The saturation field of the extended Hubbard model on a chain with four-rings and five sites per cell

Spin-½ electrons move on an infinite one-dimensional lattice with sites A, B, C, D and E in each cell. Each cell's bonds, with the far end's cell offset in brackets, are of four types:
  α: A–C
  β: B–C, C–E
  γ: B–D, D–E
  δ: B–E(1)
Coordination numbers are 1 for A, 3 for B, C and E, and 2 for D.

  H = Σ_bonds [−t T_ij + V n_i n_j] + Σ_sites U d_i,

with T_ij = Σ_σ (c†_iσ c_jσ + h.c.), n_i = n_i↑ + n_i↓ and d_i = n_i↑ n_i↓. Here t = 1, V = 1.5 and U = 4. There is n = 1 electron per site. A field adds −ω times the total Sᶻ. What is the least ω = ω_c at which the state with all spins up is a ground state?

Bounds are rounded outwards (lower ones down, upper ones up), and Lanczos's values of Δ up. Percentages come from the printed bounds.

A lower bound on ω_c. The polarized state cannot hop, and is an eigenstate of H with energy 1.8 per site. If one flipped spin changes H by Δ, a dilute gas of them wins for ω < −Δ. Apply −S⁻_A − 2 S⁻_B + 2 S⁻_C + S⁻_D − 2 S⁻_E, summed over the cells R with phase exp(ikR) at k = π. Lanczos's recursion from this state has the diagonal elements 0, 2.5, 88697/23798, ≈3.8668, ≈4.1509 and squared couplings 75/7, 11899/1050, ≈9.1465, ≈7.7946. Numbers marked ≈ are rounded from exact fractions, which the later steps use. Two vectors give Δ = 1.25 − √(1.5625 + 75/7) ≤ −2.2538, and further ones −2.9018, −3.0655 and −3.1017.
A larger basis has every configuration, up to translation, that H reaches in a few steps from a flip within one site. With 151 of them, the lowest Δ is about −2.890 at k = 0, −2.912 at π/6, −2.963 at π/3, −3.023 at π/2, −3.074 at 2π/3, −3.107 at 5π/6 and −3.118 at π. At k = π the proved bounds are:
steps | configurations | ω_c is at least
1 | 17 | 2.4096
2 | 33 | 3.0073
3 | 51 | 3.0998
4 | 69 | 3.1142
6 | 101 | 3.1182
9 | 151 | 3.1184
Going on to 201 configurations adds nothing at this precision.
The flip can also fall apart. A hole at k = π changes H by at most −6.9102, and a distant down electron at k = 0 by at most 5.0254, so ω_c ≥ 1.8848, which is no better.

An upper bound. Spread the terms of one cell of H − ωSᶻ − μ Σ n_i over equivalent places in a cluster operator h, or in several (I, II, …). The whole is then a positive sum of symmetric copies of these, so if all spins up is lowest in each, it is an exact ground state. The table has the least ω for which this was proved, with each type of term's total shared equally and with the shares optimized. In equal sharing, each of several clusters counts once for every symmetric copy that it has per cell. The equivalent sites are B ~ E. Sites are named by position, so B1 is site B of cell 1.
row | sites | bonds | equal weights | optimized | excess over 3.1184 | seconds
(a) | A0 C0; B0 C0; B0 D0; B0 E1 | 1α; 1β; 1γ; 1δ | 6.256 | 5.114 | 64% | 0.2
(b) | A0 B0 C0; B0 D0 E1 | 1α 1β; 1γ 1δ | 6.076 | 4.567 | 46% | 0.1
(c) | A0 B0 C0 D0; A0 B0 C0 E1 | 1α 1β 1γ; 1α 1β 1δ | 6.177 | 4.238 | 36% | 0.4
(d) | B0 C0 D0 E1; A0 B0 C0 E0 | 1β 1γ 1δ; 1α 2β | 7.890 | 3.766 | 21% | 0.2
(e) | A0 B0 C0 D0 E1 | 1α 1β 1γ 1δ | 6.424 | 3.712 | 19% | 0.1
(f) | A0 B0 C0 D0 E0 E1 | 1α 2β 2γ 1δ | 4.848 | 3.398 | 9.0% | 0.5
(g) | B0 A1 B1 C1 D1 E1 E2 | 1α 2β 2γ 2δ | 5.472 | 3.260 | 4.5% | 2

Row (b), with sites numbered from 1 as listed, has bonds α 13, β 23 in I and γ 12, δ 13 in II. At ω = 4.57 and μ = 5.439, take
  h on I = −T_13 − 2 T_23 + 4 d_1 + 2.747 d_2 + 4 d_3 + 1.5 n_1 n_3 + 3 n_2 n_3 − 5.439 n_1 − 3.187 n_2 − 5.439 n_3 − 4.57 Sᶻ_1 − 3.706 Sᶻ_2 − 4.57 Sᶻ_3.
  h on II = −2 T_12 − T_13 + 5.581 d_1 − 0.328 d_3 + 4 d_2 + 3 n_1 n_2 + 1.5 n_1 n_3 − 6.639 n_1 − 1.052 n_3 − 5.439 n_2 − 3.921 Sᶻ_1 − 1.513 Sᶻ_3 − 4.57 Sᶻ_2.
All spins up has −15.988 and −13.632. With Sᶻ lower by ½, 1, 3/2, … the lowest levels exceed that by about 0.48, 0.003, 2.17, 4.42, 9.24, 12.85 on I; 0.001, 0.002, 1.00, 2.22, 7.68, 10.00 on II. So ω_c ≤ 4.57. The table's 4.567 has a separate certificate, not shown, with less rounded coefficients.

Row (e) has bonds α 13, β 23, γ 24, δ 25. At ω = 3.72 and μ = 6.104, take
  h = −T_13 − 2 T_23 − 2 T_24 − T_25 + 4 d_1 + 8.853 d_2 − 0.853 d_5 + 4 d_3 + 4 d_4 + 1.5 n_1 n_3 + 3 n_2 n_3 + 3 n_2 n_4 + 1.5 n_2 n_5 − 6.104 n_1 − 11.15 n_2 − 1.058 n_5 − 6.104 n_3 − 6.104 n_4 − 3.72 Sᶻ_1 − 6.089 Sᶻ_2 − 1.351 Sᶻ_5 − 3.72 Sᶻ_3 − 3.72 Sᶻ_4.
All spins up has −30.82. The levels exceed that by about 0.02, 0.008, 0.24, 1.08, 2.40, 4.01, 6.18, 9.08, 15.63, 18.60. So ω_c ≤ 3.72. The table's 3.712 has a separate certificate.

Row (g) is best, and equal weights reach only 4.848. Result: 3.1184 ≤ ω_c ≤ 3.26. So no larger complex can lie more than 0.1416 per flip below the best of the trial states. The upper bound comes from row (g), by a separate certificate that is not shown.